A rotating quantum dot: 5 electrons (4 up, 1 down) with angular momentum 6 at coupling 2

In the 2D continuum and in oscillator units, 5 electrons (4 up, 1 down) have H = Σ (pᵢ² + rᵢ²)/2 + Σ 2/rᵢⱼ, with ten pairs. Bound the lowest energy E with total angular momentum 6.

Final and intermediate bounds are rounded outwards (lower ones down, upper ones up), with their coefficients rounded in the safe direction. Gaps come from the printed bounds.

1. No repulsion. Angular momentum 6 takes at least 6 quanta, so E ≥ 6 + 5 = 11.

2. A tangent. 1/r is convex in r², so 1/r ≥ 3/(2d) − r²/(2d³) for any d > 0, which leaves a solvable oscillator. The sum of rᵢⱼ² is the particle number times the sum of squared distances from the centre of mass, so only the relative modes soften, to a frequency Ω. Here Ω² = 1 − 10/d³ and the constant is 30/d. The 6 quanta cost 1 each in the centre of mass and Ω < 1 otherwise, so with zero-point motion the oscillators give at least 1 + 10Ω. At and near the optimized d:
d = 2.4: Ω = √(1 − 10/2.4³) ≥ 0.5259 and E ≥ 1 + 10·0.5259 + 30/2.4 = 18.759
d = 2.7: Ω = √(1 − 10/2.7³) ≥ 0.7013 and E ≥ 1 + 10·0.7013 + 30/2.7 ≥ 19.124
d = 3.4: Ω = √(1 − 10/3.4³) ≥ 0.8634 and E ≥ 1 + 10·0.8634 + 30/3.4 ≥ 18.457

3. A determinant. Fill the unit oscillator's orbitals, labelled by right and left circular quanta: (0,0) (1,0) (2,0) (3,0) for spin up; (0,0) for spin down. The pair distribution follows from the form factors ⟨a|e^(ik·r)|b⟩, quoted without e^(−x/2), where x = k²/2. Each mode contributes the Laguerre polynomial Lₙ(y) on the diagonal, and the squared modulus (m!/n!)y^(n−m)[Lₘ^(n−m)(y)]² between m < n quanta, with y = x/2. The squared form factors between different orbitals are x/2 for (0,0)(1,0); x²/8 for (0,0)(2,0); x³/48 for (0,0)(3,0); x − x²/2 + x³/16 for (1,0)(2,0); 3x²/8 − x³/8 + x⁴/96 for (1,0)(3,0); 3x/2 − 3x²/2 + x³/2 − x⁴/16 + x⁵/384 for (2,0)(3,0).
The diagonal form factors sum to 5 − 3x + x²/2 − x³/48, whose square is 25 − 30x + 14x² − 77x³/24 + 3x⁴/8 − x⁵/48 + x⁶/2304.
Exchange removes the sum of all squared moduli, 4 + 3x²/2 − x³/2 + 11x⁴/96 − x⁵/96 + x⁶/2304 (spin up) and 1 (spin down).
Halving the rest, Σ⟨e^(ik·rᵢⱼ)⟩ = (10 − 15x + 25x²/4 − 65x³/48 + 25x⁴/192 − x⁵/192)e^(−x). By Fourier transformation, xʲe^(−x) adds to ⟨rˢ⟩ the Gaussian's value times (−s/2)(1 − s/2)…(j − 1 − s/2).
In Σ⟨1/rᵢⱼ⟩ the powers of x count as 1, 1/2, 3/4, 15/8, … times √(π/2), which gives (10 − 15/2 + 75/16 − 325/128 + 875/1024 − 315/2048)·√(π/2) ≤ 6.7042.
No particle can lose a quantum, so the centre of mass is in its ground state, and the relative motion has the oscillator energy 6 + 4 = 10, half of it kinetic.

4. The upper bound. Stretching only the relative coordinates by t gives ⟨H⟩ ≤ 1 + 5/t² + 5t² + 13.409/t. At t = 1.28, E ≤ 22.720.

Result: 19.124 ≤ E ≤ 22.720. The gap is 30.7% of the trial energy's rise above step 1, 11.72.

The single tangent and the same determinant at other couplings, with gaps relative to the upper bound's rise above 11:
Coupling 0.4: 12.7505 ≤ 1 + 10·√(1 − 2/2.33³) + 6/2.33 ≤ E ≤ 1 + 5(1.06² + 1/1.06²) + 2.68168/1.06 ≤ 13.5979, a gap of 32.6%
Coupling 1.2: 16.048 ≤ 1 + 10·√(1 − 6/2.5³) + 18/2.5 ≤ E ≤ 1 + 5(1.18² + 1/1.18²) + 8.04504/1.18 ≤ 18.371, a gap of 31.5%
Coupling 3: 22.721 ≤ 1 + 10·√(1 − 15/2.9³) + 45/2.9 ≤ E ≤ 1 + 5(1.4² + 1/1.4²) + 20.1126/1.4 ≤ 27.718, a gap of 29.9%
Coupling 5: 29.306 ≤ 1 + 10·√(1 − 25/3.2³) + 75/3.2 ≤ E ≤ 1 + 5(1.6² + 1/1.6²) + 33.521/1.6 ≤ 36.704, a gap of 28.8%
Coupling 10: 43.48 ≤ 1 + 10·√(1 − 50/3.84³) + 150/3.84 ≤ E ≤ 1 + 5(1.93² + 1/1.93²) + 67.042/1.93 ≤ 55.71, a gap of 27.4%

Second case. 5 electrons (3 up, 2 down) have H = Σ (pᵢ² + rᵢ²)/2 + Σ 2/rᵢⱼ, with ten pairs.

1. No repulsion. As in the last case.

2. A tangent. As in the last case.

3. A determinant. Fill the unit oscillator's orbitals, labelled by right and left circular quanta: (0,0) (1,0) (2,0) for spin up; (1,0) (2,0) for spin down. The squared form factors between different orbitals are x/2 for (0,0)(1,0); x²/8 for (0,0)(2,0); x − x²/2 + x³/16 for (1,0)(2,0).
The diagonal form factors sum to 5 − 3x + x²/4, whose square is 25 − 30x + 23x²/2 − 3x³/2 + x⁴/16.
Exchange removes the sum of all squared moduli, 3 + 3x²/4 − x³/8 + x⁴/64 (spin up) and 2 − x + x²/2 − x³/8 + x⁴/64 (spin down).
Halving the rest, Σ⟨e^(ik·rᵢⱼ)⟩ = (10 − 29x/2 + 41x²/8 − 5x³/8 + x⁴/64)e^(−x).
In Σ⟨1/rᵢⱼ⟩ the powers of x count as 1, 1/2, 3/4, 15/8, … times √(π/2), which gives (10 − 29/4 + 123/32 − 75/64 + 105/1024)·√(π/2) ≤ 6.9239.
Its centre of mass isn't in the ground state, so the determinant is kept whole, with the oscillator energy 11, half of it kinetic.

4. The upper bound. Stretching that state by t gives ⟨H⟩ ≤ 11/(2t²) + 11t²/2 + 13.848/t. At t = 1.27, E ≤ 23.185.

Result: 19.124 ≤ E ≤ 23.185. The gap is 33.3% of the trial energy's rise above step 1, 12.185.

The single tangent and the same determinant at other couplings, with gaps relative to the upper bound's rise above 11:
Coupling 0.4: 12.7505 ≤ 1 + 10·√(1 − 2/2.33³) + 6/2.33 ≤ E ≤ (11/2)(1.06² + 1/1.06²) + 2.76956/1.06 ≤ 13.6876, a gap of 34.9%
Coupling 1.2: 16.048 ≤ 1 + 10·√(1 − 6/2.5³) + 18/2.5 ≤ E ≤ (11/2)(1.17² + 1/1.17²) + 8.30868/1.17 ≤ 18.649, a gap of 34.0%
Coupling 3: 22.721 ≤ 1 + 10·√(1 − 15/2.9³) + 45/2.9 ≤ E ≤ (11/2)(1.38² + 1/1.38²) + 20.7717/1.38 ≤ 28.415, a gap of 32.7%
Coupling 5: 29.306 ≤ 1 + 10·√(1 − 25/3.2³) + 75/3.2 ≤ E ≤ (11/2)(1.56² + 1/1.56²) + 34.6195/1.56 ≤ 37.837, a gap of 31.8%
Coupling 10: 43.48 ≤ 1 + 10·√(1 − 50/3.84³) + 150/3.84 ≤ E ≤ (11/2)(1.9² + 1/1.9²) + 69.239/1.9 ≤ 57.83, a gap of 30.6%

Those upper bounds use this case's own determinant. H doesn't involve spin, so every level of the more polarized first case also occurs here, and its upper bounds carry over. At coupling 2 that improves 23.185 to E ≤ 22.720.